O(4) quantum rotors on the simple cubic lattice

Each site of the infinite simple cubic lattice has a unit vector n with 4 components, whose squared angular momentum L² has levels l(l + 2). A site has 6 neighbours.
H = ½ Σ L_i² − ½ Σ_⟨ij⟩ n_i·n_j.
Bound the ground-state energy per site, e.

Bounds are rounded outwards (lower ones down, upper ones up). Gaps come from the printed bounds.

Write the coupling as −(3/2)n·γn, where the matrix γ has 1/6 on bonds. Then −1 ≤ γ ≤ 1, and dropping L² gives e ≥ −3/2. Next give each bond the share |γ_ij| of its ends' kinetic energy. Its ground state is rotation invariant, and there it is |γ_ij| times the pendulum L² − 3 cos θ, with cos θ = n_i·n_j, which is tridiagonal on the zonal harmonics C_l, since cos θ C_l = ((l + 2)C_(l+1) + l C_(l−1))/(2l + 2). Its off-diagonal entries are negative, so putting any positive numbers in place of the C_l bounds it by the least ratio of a row's value to its C_l. Successive ratios C_l/C_(l−1) = 0.221, 0.118, 0.0816, 1, 1, … give at least −0.663. The shares add up to ½ per site, so e ≥ −0.332.

Completing a square gives L_i² ≥ div F_i − F_i² for any tangent field F_i. For a matrix B = b(γ), let F_i be the part of (Bn)_i tangent to the sphere, and s = n_i·(Bn)_i. Then L_i² ≥ 3(B_ii − s) + s² − (Bn)_i², and s² − 3s ≥ −9/4. What is left of H is a quadratic form in unit vectors, which its extreme eigenvalue bounds, so
e ≥ (3/2) tr b − 9/8 − ½ max(b² + 3γ),
with the trace taken per site and the maximum over −1 ≤ γ ≤ 1. Closed walks give tr γ² = 6/6² = 1/6, tr γ⁴ = 90/6⁴ and tr γ⁶ = 1860/6⁶, while tr γ = tr γ³ = tr γ⁵ = 0.
b = 1.854 − 0.809γ has tr b = 1.854 and b² + 3γ = 3.437316 + 0.000228γ + 0.654481γ² ≤ 4.0921, so e ≥ −0.391.
b = 1.835 − 0.874γ − 0.34γ² has tr b ≈ 1.77833 and b² + 3γ = 3.367225 − 0.20758γ − 0.483924γ² + 0.59432γ³ + 0.1156γ⁴ ≤ 3.3858, so e ≥ −0.151.
b = 1.8 − 0.833γ − 0.306γ² − 0.171γ³ has tr b = 1.749 and b² + 3γ = 3.24 + 0.0012γ − 0.407711γ² − 0.105804γ³ + 0.378522γ⁴ + 0.104652γ⁵ + 0.029241γ⁶ ≤ 3.2401, so e ≥ −0.122.
The spherical model's b = √(3 − 3γ) has tr b ≥ 1.6882 by Gauss quadrature, so e ≥ −0.093, which is the spin-wave energy less 9/8.

From above, independent rotors with |ψ|² = exp(κ cos θ) have ⟨cos θ⟩ = m(κ) = I₂(κ)/I₁(κ) and energy (3/8)κm − (3/2)m². No κ that was tried goes below 0. Let h = 3γn. The Jastrow state |ψ|² = exp(½β Σ n·h) has, by parts, the energy ((3/8)β − ½)⟨n·h⟩. Take β = 0.59. Given the neighbours, n·h has the mean |h|m(β|h|). As m(x)/x falls, |h| ≤ 3, and ⟨h²⟩ ≥ 3/2 by Griffiths' inequality, ⟨n·h⟩ ≥ ½m(1.77) ≥ 0.1970, and e ≤ −0.054. Let |ψ|² be the distribution of the directions of Gaussian vectors, each component with covariance R = (3 + 0.75 − 3γ)^(−1/2). Their correlation ρ ≥ 0.0789 across bonds gives ⟨n_i·n_j⟩ = (9π/32)ρ ₂F₁(½, ½; 3; ρ²) ≥ 0.0697. The kinetic energy is ⅛ of the Fisher information under rotations, which forgetting the lengths can't raise. So it is at most (3/2)(R_ii (R⁻¹)_ii − 1) ≤ 0.0543, and e ≤ 0.0543 − 3/2 × 0.0697 ≤ −0.050.

The table collects the lower bounds, by the degree of b. Gaps to −0.054 are relative to the best trial state's |e|, 0.054.
method | e ≥ | gap | seconds
single bonds | −0.332 | 515% | –
degree 1 | −0.391 | 624% | 0.005
degree 2 | −0.151 | 180% | 0.02
degree 3 | −0.122 | 126% | 0.01
degree 5 | −0.101 | 87% | 0.02
degree 8 | −0.095 | 76% | 0.06
square root | −0.093 | 72% | 0.09
So −0.093 ≤ e ≤ −0.054. Second-order perturbation theory gives −(3 × 1/4)/12 ≈ −0.063, which isn't excluded. Spin waves give −3/2 + 3/2 × 1.688 ≈ 1.03, above a trial state.
The structure factor S(k) averages to n² = 1 over the zone. For k ≠ 0, reflection positivity caps each component's susceptibility at 1/ε, with ε = 3(1 − γ(k)), and its double commutator with H is 3/4. So S(k) ≤ ½√(12/ε), whose average is at most ½√12 × 0.644. That is 1.12, which doesn't prove long-range order.

With the coupling scaled, and the better lower bound's gap relative to the size of the upper bound:
factor | e ≥ (bonds) | e ≥ (square root) | e ≤ | state | gap
1/8 | −0.00585 | −0.00131 | −0.00097 | Jastrow | 35%
1/4 | −0.02325 | −0.00523 | −0.00386 | Jastrow | 35%
1/2 | −0.0908 | −0.0212 | −0.0150 | Jastrow | 41%
2 | −1.072 | −0.544 | −0.334 | product | 63%
4 | −2.993 | −2.061 | −1.779 | product | 16%
16 | −17.33 | −15.00 | −14.55 | product | 3.1%